Lower bounds from smaller clusters, for charges (−1, −1, −2, +3, +1) of masses (5, 5, 5, 2, 1)

Five point charges move in continuous three-dimensional space, with H = Σ pᵢ²/2mᵢ + Σᵢ<ⱼ qᵢqⱼ/rᵢⱼ and ħ = 1. Particles 1 to 5 have charges −1, −1, −2, +3, +1 and masses 5, 5, 5, 2, 1. E is the bottom of the spectrum, at zero total momentum, with identical particles symmetric in space. Labels such as 14 name groups of particles. Bound E by splitting H.

Bounds are rounded outwards (lower ones down, upper ones up). Gaps, and percentages of them, come from the printed numbers.

If H is split into pieces, E is at least the sum of their ground energies. An attraction −g/r with kinetic energy νk²/2, where the momentum k is conjugate to the separation, has the ground energy −g²/(2ν). An isolated pair has ν = 1/mᵢ + 1/mⱼ:
attracting pairs | g | ν | energy alone
14, 24 | 3 | 0.7 | −45/7
15, 25 | 1 | 1.2 | −5/12
34 | 6 | 0.7 | −180/7
35 | 2 | 1.2 | −5/3

Drop the repulsions (12, 13, 23, 45) and divide each particle's kinetic energy equally among its attractions. Rounded down, the pairs get ν₁₄ = ν₂₄ = ν₃₄ = 4/15; ν₁₅ = ν₂₅ = ν₃₅ = 13/30, so E ≥ −½[2 × 9/(4/15) + 2 × 1/(13/30) + 36/(4/15) + 4/(13/30)] ≥ −108.174. Better, particle 1 gives all to 14; 2 gives all to 24; 3 gives all to 34; 4 gives 0.15 to 14, 0.15 to 24 and 0.7 to 34; 5 gives 0.25 to 15, 0.25 to 25 and 0.5 to 35. Then ν₁₄ = ν₂₄ = 0.275; ν₁₅ = ν₂₅ = 0.25; ν₃₄ = 0.55; ν₃₅ = 0.5, and E ≥ −½[2 × 9/0.275 + 2 × 1/0.25 + 36/0.55 + 4/0.5] ≥ −73.455.

At zero total momentum p₁ can be eliminated, and any combination Σcₙpₙ with cⱼ − cᵢ = 1 (and c₁ = 0) is conjugate to the separation of i and j. A semidefinite program picks
k₁₄ = 0.651p₂ + 0.738p₃ + p₄ + 0.543p₅, ν₁₄ = 0.454
k₁₅ = 0.15p₂ + 0.138p₃ + 0.126p₄ + p₅, ν₁₅ = 0.315
k₂₄ = −0.651p₂ + 0.088p₃ + 0.349p₄ − 0.107p₅, ν₂₄ = 0.454
k₂₅ = −0.15p₂ − 0.013p₃ − 0.025p₄ + 0.85p₅, ν₂₅ = 0.315
k₃₄ = −0.464p₃ + 0.536p₄ − 0.108p₅, ν₃₄ = 0.635
k₃₅ = −0.09p₃ − 0.048p₄ + 0.91p₅, ν₃₅ = 0.614
To three decimals, Σνk² is 0.399p₂² + 0.399p₃² + 0.698p₄² + 1.198p₅² + 0.398p₂·p₃ + 0.399p₂·p₄ + 0.398p₂·p₅ + 0.399p₃·p₄ + 0.398p₃·p₅ + 0.398p₄·p₅, and twice the kinetic energy is 0.4p₂² + 0.4p₃² + 0.7p₄² + 1.2p₅² + 0.4p₂·p₃ + 0.4p₂·p₄ + 0.4p₂·p₅ + 0.4p₃·p₄ + 0.4p₃·p₅ + 0.4p₄·p₅. Unrounded, the latter minus the former is positive semidefinite. So E ≥ −½[2 × 9/0.454 + 2 × 1/0.315 + 36/0.635 + 4/0.614] ≥ −54.603.

A triple can also keep part of a repulsion. Each takes a positive part of the kinetic form, which fixes its three ν (rounded here, with their shares of the isolated values; the rest of each is spent in triples that lack that pair). Its energy is at least inf (hφ)/φ for its Hamiltonian h and any φ > 0 (Barta). Here log φ is a polynomial of 255 terms in compactified distances, and Bernstein expansions verify the infimum. With optimized shares:
145 (and likewise 245): potential −0.3/r₁₄ − 0.62/r₁₅ + 0.51/r₄₅, with ν₁₄ = 0.09461 (14%), ν₁₅ = 0.36146 (30%), ν₄₅ = 0.12373 (8.2%). Its pair 15 alone would have −0.5317, and the triple is above −0.5353.
345: potential −1.32/r₃₄ − 2/r₃₅ + 1.98/r₄₅, with ν₃₄ = 0.1542 (22%), ν₃₅ = 0.3541 (30%), ν₄₅ = 0.1591 (11%). Its pair 34 alone would have −5.650, and the triple is above −5.7009.
124: potential −0.75/r₁₄ − 0.75/r₂₄ + 0.85/r₁₂, with ν₁₄ = 0.1955 (28%), ν₂₄ = 0.1955 (28%), ν₁₂ = 0.0480 (12%). Its pair 14 alone would have −1.439, and the triple is above −1.4532.
134 (and likewise 234): potential −1.95/r₁₄ − 2.34/r₃₄ + 2/r₁₃, with ν₁₄ = 0.2977 (43%), ν₃₄ = 0.2717 (39%), ν₁₃ = 0.0477 (12%). Its pair 34 alone would have −10.08, and the triple is above −10.1137.
125: potential −0.38/r₁₅ − 0.38/r₂₅ + 0.15/r₁₂, with ν₁₅ = 0.4616 (38%), ν₂₅ = 0.4616 (38%), ν₁₂ < 0.0001. Its pair 15 alone would have −0.1564, and the triple is above −0.3327.
No attraction goes to 135 or 235. So E ≥ −2 × 0.5353 − 5.7009 − 1.4532 − 2 × 10.1137 − 0.3327 ≥ −28.785.

From above, 300 correlated Gaussians give E ≤ −27.731, in ball arithmetic. Relative to that energy:
pieces | E ≥ | gap | seconds
pairs, equal shares | −108.174 | 290% | –
pairs, tuned shares | −73.455 | 165% | –
pairs, mixed momenta | −54.603 | 97% | 0.04
triples | −28.785 | 3.8% | 140
Thus −28.785 ≤ E ≤ −27.731, from the row for triples. Triples close 96% of the gap that pairs leave.

The rest is uncertified. The triples' own trial energies add up to −28.630, so up to about 15% of their gap comes from bounding them, and the rest from the splitting. With the repulsions dropped, the best triples would give about −53.2. In the Gaussian state the repulsion is 1.02 (12), 7.64 (13, 23) and 2.02 (45), or 40% of the pairs' gap of 26.872. Each triple's mean in that state exceeds its bound. The last column is the loss, relative to |E|, of the best splitting without that triple and its copies.
triple | mean | excess, over all copies | loss without it
145 (×2) | −0.4280 | 0.2146 | 2.9%
345 | −5.5584 | 0.1425 | 8.7%
124 | −1.2832 | 0.1700 | 3.8%
134 (×2) | −9.8894 | 0.4486 | 52%
125 | −0.2549 | 0.0778 | under 0.5%

The relaxations' optimal ⟨1/r⟩, beside the Gaussian state's:
pairs | coupling | pairs' optimum | triples' optimum | Gaussians
12 | +1 | dropped | 0.82 | 1.02
13, 23 | +2 | dropped | 1.9 | 1.91
14, 24 | −3 | 6.61 | 2.4 | 2.05
15, 25 | −1 | 3.17 | 1.0 | 0.759
34 | −6 | 9.45 | 8.3 | 8.50
35 | −2 | 3.26 | 0.73 | 0.677
45 | +3 | dropped | 0.56 | 0.672